Quantum Max Cut on a bipartite graph with 6 vertices and 7 edges, with weights

On 6 qubits, hᵢⱼ = (1 − SWAPᵢⱼ)/2 projects on a singlet. Bound the top eigenvalue λ of Σ w hᵢⱼ over the 7 edges:
w = 3 on 2–3, 2–5, 2–6
w = 2 on 1–2, 3–4, 4–5, 4–6

Bounds are rounded outwards (lower ones down, upper ones up). Percentages come from the printed bounds, and the share of λ that the cut achieves is rounded down.

Any state's score bounds λ from below. A maximum cut, {1,3,5,6} | {2,4}, takes every edge, and scores 17/2 as a product state. Singlets on the matching 2–6, 3–4 leave 1/4 on the other edges, and score 5 + 12/4 = 8.

From above, a star of d edges has Σh ≤ (d+1)/2, so the positive parts of 2⟨h⟩ − 1 form a fractional matching. Its dual, yᵢ + yⱼ ≥ w with y = 3 on {2} and 2 on {4} (0 elsewhere), gives λ ≤ (17 + 5)/2 = 11.

Squares of Hermitian operators are nonnegative, and expand by h² = h and {hᵢⱼ, hᵢₖ} = (hᵢⱼ + hᵢₖ − hⱼₖ)/2.
  (7 − 2h₁₂ − 3(h₂₃ + h₂₅ + h₂₆))² = 49 − 15h₁₂ − 21(h₂₃ + h₂₅ + h₂₆) − 3(h₁₃ + h₁₅ + h₁₆) − 4.5(h₃₅ + h₃₆ + h₅₆), weight 4
  (9 − 2h₁₂ − 4(h₂₃ + h₂₅ + h₂₆))² = 81 − 20h₁₂ − 36(h₂₃ + h₂₅ + h₂₆) − 4(h₁₃ + h₁₅ + h₁₆) − 8(h₃₅ + h₃₆ + h₅₆), weight 1
  (2 − (h₃₄ + h₄₅ + h₄₆))² = 4 − 2(h₃₄ + h₄₅ + h₄₆) − 0.5(h₃₅ + h₃₆ + h₅₆), weight 40
The weighted sum is ≥ 0, with constant 4×49 + 81 + 40×4 = 437. Dropping non-edges, each coefficient of −h should reach 40w:
  1–2: 4×15 + 20 = 80
  2–3, 2–5, 2–6: 4×21 + 36 = 120
  3–4, 4–5, 4–6: 40×2 = 80
So λ ≤ 437/40 = 10.925.

Diagonalization certifies 10.85410 ≤ λ ≤ 10.85411. Measured from the lower end, the stars are 1.3% off and these squares 0.65%. At level k of a hierarchy, a semidefinite program finds the best sum of squares of degree-k polynomials in Paulis or swaps:
  Pauli level 1 (7 moments): λ ≤ 17.0001, 57% off
  swap level 1 (19 moments): λ ≤ 10.85411, <0.001% off
  Pauli level 2 (19 moments): λ ≤ 10.85411, <0.001% off
  swap level 2 (23 moments): λ ≤ 10.85411, <0.001% off

Total spin 3 scores 0. For each lower total spin S, the top eigenvalue, and its bound from swap level 1 with ⟨hS²⟩ = S(S+1)⟨h⟩ imposed:
  S = 2, irrep [5,1], dimension 6 − 1 = 5: x/2 ≈ 7.303, where x² − 22x + 108 = 0; bound 7.303
  S = 1, irrep [4,2], dimension 15 − 6 = 9: x/2 ≈ 10.854, where x² − 30x + 180 = 0; bound 10.855
  S = 0, irrep [3,3], dimension 20 − 15 = 5: 10; bound 10.001
Only S = 1 has a bound reaching λ.

By the printed squares alone, the cut achieves 8.5/10.925 ≥ 77.8% of λ.